The mixture A₅B₂ in a three-dimensional trap, with Coulomb forces

Five bosons A of mass 1 and two bosons B of mass 6 move in ℝ³, each with p²/2m + ½mx² (ħ = ω = 1). A pair at distance r has V = 1/r for AA, V = 1/r for AB and V = 1/r for BB. E is the ground-state energy.

Bounds, including those on the pairs' levels, are rounded outwards (lower ones down, upper ones up). The gap and its percentage come from the printed numbers.

The total mass is 5 + 12 = 17. Post's identity makes H − 3/2 a sum of pair terms ½wp² + ½kr² + V, with k = mm′/17 and w = (m + m′)²/(17mm′). Bazley's projection certifies their levels.
pair | number | k | w | √(wk) | first order | level ≥
AA | 10 | 1/17 | 4/17 | 0.11765 | 0.1765 + 0.7979 | 0.6890
AB | 10 | 6/17 | 49/102 | 0.41176 | 0.6176 + 1.0447 | 1.4449
BB | 1 | 36/17 | 4/17 | 0.70588 | 1.0588 + 1.9544 | 2.5826
So E ≥ 1.5 + 10 × 0.6890 + 10 × 1.4449 + 2.5826 = 25.4216.

The internal kinetic energy of A₅ and B₂ can be reshared, since any normalized mix of pᵢ − P/N, pⱼ − P′/N′ and two species' relative momentum is conjugate to r, with P and P′ their total momenta. A share s from N bosons of total mass M gives like pairs w = 4s/M, and n unlike pairs √w = Σ√(s(N − 1)²/Mn) + √((M + M′)²/17MM′n). A gives 0.25 (was 5/17) to AA and 0.75 (was 12/17) to AB; B gives 0.3 (was 5/17) to AB and 0.7 (was 12/17) to BB (0.57 s to optimize).
pair | w, rounded down | √(wk) | first order | level ≥
AA | 0.25 × 4/5 ≥ 0.20000 | 0.10847 | 0.1627 + 0.8310 | 0.6804
AB | [√(0.75 × 8/25) + √(0.3 × 1/120) + √(17/600)]² ≥ 0.50157 | 0.4207 | 0.6311 + 1.0335 | 1.4541
BB | 0.7 × 1/3 ≥ 0.23333 | 0.7029 | 1.0544 + 1.9585 | 2.5796
Now E ≥ 1.5 + 10 × 0.6804 + 10 × 1.4541 + 2.5796 = 25.4246.

From above take exp(−½Σar²), with a = −0.0028 for AA, 0.23 for AB and 1.1 for BB. A pair has ⟨r²⟩ = (3/2)R and ⟨1/r⟩ = 2/√(πR), where R is its resistance in a network of conductances a. Modes within A have stiffness −5 × 0.0028 + 2 × 0.23 = 0.446 and within B have stiffness 5 × 0.23 + 2 × 1.1 = 3.35. Energies are rounded up.
pair | R | (3/4)a(1/m + 1/m′) | (3/4)kR | ⟨V⟩ | all such pairs
AA | 2/0.446 ≈ 4.484 | −0.0042 | 0.1979 | 0.5329 | 7.2660
AB | (4/5)/0.446 + (1/2)/3.35 + 1/2.300 ≈ 2.378 | 0.2013 | 0.6295 | 0.7318 | 15.6260
BB | 2/3.35 ≈ 0.597015 | 0.2750 | 0.9483 | 1.4604 | 2.6837
With the centre of mass, E ≤ 27.0757.

So 25.4246 ≤ E ≤ 27.0757. The gap 1.6511 is 12% of the trial state's Σ|⟨V⟩| = 14.1, and resharing gained little. Gaussians of the unrounded widths overshoot the reshared levels by totals of 0.8385 for AA, 0.6541 for AB and 0.1222 for BB, leaving 0.0363 for the trial state's extra kinetic energy and rounding.

Scaling every V gives:
V for AB | A's share to AB | Post | reshared | upper
0.2/r | 0.78 | 14.221 | 14.234 | 14.364
4/r | 0.72 | 53.089 | 53.089 | 60.702